The lowest energy per electron in the attractive Hubbard model on a chain with four-rings and four sites per cell

Spin-½ electrons move on an infinite one-dimensional lattice with sites A, B, C and D in each cell. Each cell's bonds, with the far end's cell offset in brackets, are of three types:
  α: A–D
  β: B–D, C–D
  γ: A–D(1), D–A(1)
Coordination numbers are 3 for A, 1 for B and C, and 5 for D.

  H = −Σ_bonds t T_ij + Σ_sites U d_i,

with T_ij = Σ_σ (c†_iσ c_jσ + h.c.), n_i = n_i↑ + n_i↓ and d_i = n_i↑ n_i↓. Here t = 1 and U = −4. What is the least x = x_c for which H + xN ≥ 0 at every electron number N? Then −x_c is the infimum of the energy per electron.

Bounds are rounded outwards (lower ones down, upper ones up), and Lanczos's values of Δ up; a tiny safety margin can shift even round values. Percentages come from the printed bounds.

A lower bound on x_c. A pair of energy Δ shows that x_c ≥ −Δ/2. At wave number k the one-electron levels solve ε⁴ − (5 + 4 cos k + 2 cos 2k)ε² = 0. Apply c†_A↑ c†_A↓ + c†_D↑ c†_D↓, summed over the cells R with phase exp(ikR) at k = 0, to the empty lattice. Lanczos's recursion from this state has the diagonal elements −4, 0, −16/113, ≈0.10279, ≈0.14360 and squared couplings 14, 113/7, ≈10.749, ≈11.302. Numbers marked ≈ are rounded from exact fractions, which the later steps use. Two vectors give Δ = −2 − √(4 + 14) ≤ −6.2426, and further ones −7.0070, −7.2217 and −7.2902.
A larger basis has every configuration, up to translation, that H reaches in a few steps from a pair within one site. With 124 of them, the lowest Δ is about −7.313 at k = 0, −7.214 at π/6, −6.937 at π/3, −6.557 at π/2, −6.281 at 2π/3, −6.301 at 5π/6 and −6.348 at π. At k = 0 the proved bounds are:
steps | configurations | x_c is at least
1 | 14 | 3.1647
2 | 36 | 3.5168
3 | 60 | 3.6169
4 | 100 | 3.6488
6 | 164 | 3.6590
9 | 252 | 3.6600
Going on to 356 configurations adds nothing at this precision.
One electron at k = 0 has energy at most −3.3166, so x_c ≥ 3.3166, which is no better.

An upper bound. Spread the terms of one cell of H + xN over equivalent places in a cluster operator h, or in several (I, II, …). The whole is then a positive sum of symmetric copies of these, so if the empty state is lowest in each, it is an exact ground state. The table has the least x for which this was proved, with each type of term's total shared equally and with the shares optimized. In equal sharing, each of several clusters counts once for every symmetric copy that it has per cell. The equivalent sites are B ~ C. Sites are named by position, so B1 is site B of cell 1.
row | sites | bonds | equal weights | optimized | excess over 3.66 | seconds
(a) | A0 D0; B0 D0; A0 D1 | 1α; 1β; 1γ | 5.001 | 4.413 | 21% | <0.1
(b) | A0 B0 D0; A0 D0 A1 | 1α 1β; 1α 1γ | 6.100 | 4.188 | 14% | 0.1
(c) | A0 B0 D0; A0 B1 D1 | 1α 1β; 1β 1γ | 4.380 | 4.380 | 20% | <0.1
(d) | A0 B0 D0 A1 | 1α 1β 1γ | 4.391 | 4.161 | 14% | <0.1
(e) | A0 B0 D0 D1 | 1α 1β 1γ | 4.231 | 4.157 | 14% | <0.1
(f) | A0 B0 D0 A1 D1 | 2α 1β 2γ | 4.158 | 4.028 | 10% | 0.2
(g) | D0 A1 B1 D1 D2 | 1α 1β 2γ | 4.274 | 4.007 | 9.5% | <0.1
(h) | A0 B0 C0 D0 A1 D1 | 2α 2β 2γ | 4.131 | 4.010 | 9.6% | 0.3
(i) | A0 A1 B1 C1 D1 A2 | 1α 2β 2γ | 4.011 | 4.011 | 9.6% | 0.2
(j) | A0 D0 A1 B1 D1 A2 D2 | 3α 1β 4γ | 4.449 | 3.861 | 5.5% | 0.8
(k) | A0 D0 A1 B1 C1 D1 A2 | 2α 2β 3γ | 4.253 | 3.907 | 6.7% | 0.7
(l) | A0 D0 A1 B1 C1 D1 A2 D2 | 3α 2β 4γ | 4.418 | 3.847 | 5.1% | 3

Row (a), with sites numbered from 1 as listed, has bonds α 12 in I, β 12 in II and γ 12 in III. At x = 4.42, take
  h on I = −T_12 − 0.721 d_1 − 1.959 d_2 + 1.167 n_1 + 1.628 n_2.
  h on II = −2 T_12 − 8 d_1 + 0.04 d_2 + 8.84 n_1 + 0.456 n_2.
  h on III = −2 T_12 − 3.279 d_1 − 2.081 d_2 + 3.253 n_1 + 2.336 n_2.
With 1, 2, … electrons the lowest levels are all positive: about 0.37, 0.004, 1.78, 2.91 on I; 0.003, 0.007, 7.96, 10.63 on II; 0.74, 0.008, 3.70, 5.82 on III. So x_c ≤ 4.42. The table's 4.413 has a separate certificate, not shown, with less rounded coefficients.

Row (b) has bonds α 13, β 23 in I and α 12, γ 23 in II. At x = 4.19, take
  h on I = −2 T_23 − 8 d_2 + 0.053 d_3 + 0.001 n_1 + 8.38 n_2 + 0.479 n_3.
  h on II = −T_12 − 2 T_23 − 0.293 d_1 − 3.707 d_3 − 4.053 d_2 + 0.876 n_1 + 3.313 n_3 + 3.711 n_2.
The levels are all positive: about 0.001, 0.002, 0.004, 0.006, 7.32, 9.77 on I; 0.37, 0.001, 1.09, 1.75, 5.73, 7.75 on II. So x_c ≤ 4.19. The table's 4.188 has a separate certificate.

Row (e) has bonds α 13, β 23, γ 14. At x = 4.16, take
  h = −T_13 − 2 T_23 − 2 T_14 − 4 d_1 − 8 d_2 − 0.643 d_3 − 3.357 d_4 + 4.16 n_1 + 8.32 n_2 + 1.337 n_3 + 2.823 n_4.
The levels are all positive: about 0.37, 0.005, 0.90, 1.14, 5.44, 7.57, 14.39, 17.28. So x_c ≤ 4.16. The table's 4.157 has a separate certificate.

Row (f) has bonds α 13 45, β 23, γ 15 34. At x = 4.03, take
  h = −0.6 T_13 − 0.4 T_45 − 2 T_23 − 0.01 T_15 − 1.99 T_34 − 0.573 d_1 − 3.427 d_4 − 8 d_2 − 4.207 d_3 + 0.207 d_5 + 0.634 n_1 + 3.396 n_4 + 8.06 n_2 + 3.946 n_3 + 0.084 n_5.
The levels are all positive: about 0.002, 0.003, 0.14, 0.39, 1.11, 1.48, 5.21, 6.97, 13.46, 16.24. So x_c ≤ 4.03. The table's 4.028 has a separate certificate.

Row (l) is best, and equal weights reach only 4.011. Result: 3.66 ≤ x_c ≤ 3.847. So no larger complex can lie more than 0.187 per electron below the best of the trial states. The upper bound comes from row (l), by a separate certificate that is not shown.